Temple's bound by hand for the lowest S level of charges −2, −1, +6 with masses 1, 3, 20

Particles 1, 2 and 3 have charges −2, −1, +6 and masses 1, 3, 20, and move in continuous space. With ħ = 1,
H = p₁²/2 + p₂²/6 + p₃²/40 − 12/r₁ − 6/r₂ + 2/r₁₂,
where r₁ and r₂ are measured from particle 3 and p₃ = −p₁ − p₂.
The S sector has L = 0 and even parity. Its continuum starts at E∞ = −480/7, the 1s energy of the pair (1, 3), whose reduced mass is about 0.9524. Enclose its lowest level E₁ with a single exponential, relative to the binding energy B = E∞ − E₁.

Bounds are rounded outwards (lower ones down, upper ones up). Gaps and the final percentages come from the printed numbers.

Removing the recoil. Particle 3's kinetic energy and a share of particle 1's attraction form a hydrogenic problem, so p₃²/40 − 0.571/r₁ ≥ −20 × 0.571²/2. That leaves an atom with a fixed centre:
H ≥ H′ = p₁²/2 + p₂²/6 − 11.429/r₁ − 6/r₂ + 2/r₁₂ − 3.2604…

The next level. Removing the positive term 2/r₁₂ lowers the first levels to −122.571… (1s1s), −82.071… (1s2s) and −74.571… (1s3s). On 1s1s and 1s2s, r₁₂ has the matrix D ≈ [0.1596, −0.02107; −0.02107, 0.3613], and by Cauchy–Schwarz 1/r₁₂ is at least the operator that is D⁻¹ on them and 0 elsewhere (Bazley's projection). Adding 2D⁻¹ to their energies gives [−109.942, 0.736; 0.736, −76.492], with eigenvalues −109.96 and −76.48. 1s3s and the higher states stay put, so, rounding down, E₂ ≥ −76.5. With no level in between, (H − E₁)(H + 76.5) ≥ 0, which is Temple's E₁ ≥ ⟨H⟩ − σ²/(−76.5 − ⟨H⟩) for a state with ⟨H⟩ < −76.5 and variance σ².

An uncorrelated function. Take φ = exp(−11r₁ − 15r₂), with θᵢ the angle at particle i:
Hφ/φ = −106.65 − 0.45/r₁ − 0.25/r₂ + 2/r₁₂ − 8.25 cos θ₃.
Here ⟨1/r₁⟩ = 11, ⟨1/r₂⟩ = 15, ⟨1/r₁₂⟩ ≈ 7.8951 and ⟨cos θ₃⟩ = 0, so ⟨H⟩ ≈ −106.6500 − 4.9500 − 3.7500 + 15.7902 = −99.5598, which rounds up to −99.559. Also ⟨1/r₁₂²⟩ ≈ 106.89, ⟨1/r₁²⟩ = 242, ⟨1/(r₁r₁₂)⟩ = 74415/676, ⟨1/r₂²⟩ = 450, ⟨1/(r₂r₁₂)⟩ = 91575/676, ⟨cos² θ₃⟩ = 1/3 and ⟨cos θ₃/r₁₂⟩ = 27225/17576. The covariances of 1/r₁, 1/r₂, 1/r₁₂ and cos θ₃ are
[121.0, 0, 23.24, 0; 0, 225.0, 17.04, 0; 23.24, 17.04, 44.56, 1.549; 0, 0, 1.549, 0.3333].
Weighted by the coefficients in Hφ/φ, the diagonal gives 24.5 + 14.1 + 178.2 + 22.7 and the cross terms −110.0, so σ² ≈ 129.5. Subtracting 129.5/23.059 gives −105.18 ≤ E₁ ≤ −99.559.

A correlated function. Take φ = exp(−11.5r₁ − 15.5r₂ + 0.8r₁₂):
Hφ/φ ≈ −115.906 + 0.075/r₁ − 7/(120r₂) + 14/(15r₁₂) + 9.2 cos θ₁ + (62/15) cos θ₂ − 8.9125 cos θ₃.
Here ⟨1/r₁⟩ ≈ 10.91, ⟨1/r₂⟩ ≈ 15.07, ⟨1/r₁₂⟩ ≈ 7.623, ⟨cos θ₁⟩ ≈ 0.7324, ⟨cos θ₂⟩ ≈ 0.5434 and ⟨cos θ₃⟩ ≈ −0.03780, so ⟨H⟩ ≈ −115.906 + 0.818 − 0.879 + 7.115 + 6.738 + 2.246 + 0.337 = −99.531, which rounds up to −99.53. The covariances of 1/r₁, 1/r₂, 1/r₁₂, cos θ₁, cos θ₂ and cos θ₃ are
[122, −1.19, 23.0, −1.64, 1.48, 0.0844; −1.19, 230, 17.1, 1.48, −2.14, 0.149; 23.0, 17.1, 40.6, −0.760, −0.564, 1.48; −1.64, 1.48, −0.760, 0.140, −0.0490, −0.106; 1.48, −2.14, −0.564, −0.0490, 0.231, −0.186; 0.0844, 0.149, 1.48, −0.106, −0.186, 0.330].
Weighted by the coefficients in Hφ/φ, the diagonal gives 0.7 + 0.8 + 35.4 + 11.8 + 3.9 + 26.2 and the cross terms −15.2, so σ² ≈ 63.6. Subtracting 63.6/23.03 gives −102.30 ≤ E₁ ≤ −99.53.

For scale, a separate calculation with 91 Hylleraas terms gives −99.90416 ≤ E₁ ≤ −99.90393, whose upper end gives B ≈ 31.3. These are several choices of exp(−αr₁ − βr₂ + γr₁₂), some tuned on a coarse grid:
choice | α, β, γ | E₁ ≤ | σ² | E₁ ≥ | gap/B
hydrogenic | 80/7, 15.6521…, 0 | −99.09 | 162 | −106.27 | 0.23
tuned for ⟨H⟩ at γ = 0 | 10.5, 14.5, 0 | −99.67 | 172.7 | −107.13 | 0.24
tuned for Temple at γ = 0 | 11, 15, 0 | −99.559 | 129.5 | −105.18 | 0.18
tuned for ⟨H⟩ | 11, 15, 0.45 | −99.70 | 73.8 | −102.89 | 0.10
tuned for Temple | 11.5, 15.5, 0.8 | −99.53 | 63.6 | −102.30 | 0.088
exact cusps | 80/7, 15.6521…, 1.5 | −99.165 | 122.53 | −104.58 | 0.17

One more term, ψ = (1 + t f) exp(−11.5r₁ − 15.5r₂ + 0.8r₁₂), with t chosen for the lower bound:
f | t | E₁ ≤ | σ² | E₁ ≥ | gap/B
r₁₂² | −1 | −99.43 | 58.1 | −101.97 | 0.081
r₁r₂ cos θ₃ | 4.8 | −99.72 | 30.6 | −101.04 | 0.042
r₁ | 0.19 | −99.577 | 58.3 | −102.11 | 0.081
r₂² | 5.6 | −99.55 | 57.9 | −102.07 | 0.081
The table leaves out f = r₁₂, (r₁ − r₂)², r₁r₂, r₂ and (r₁₂ − r₂), each of which removes under 3% of the lower bound's error. For f = r₁r₂ cos θ₃, in Lehmann's form, E₁ ≥ −76.5 + ‖(H + 76.5)ψ‖²/⟨ψ|H + 76.5|ψ⟩ ≈ −76.5 − (594.0 − 10.39t + 1.007t²)/(23.03 + 0.06258t − 0.009189t²), which at t = 4.8 is at least −101.04.

Measured from −99.90393, that function's upper bound is 0.59% of B higher and its lower bound 3.6% lower, against 72% without repulsion. Bazley's small matrix itself gives E₁ ≥ −110.0, which is 32% lower.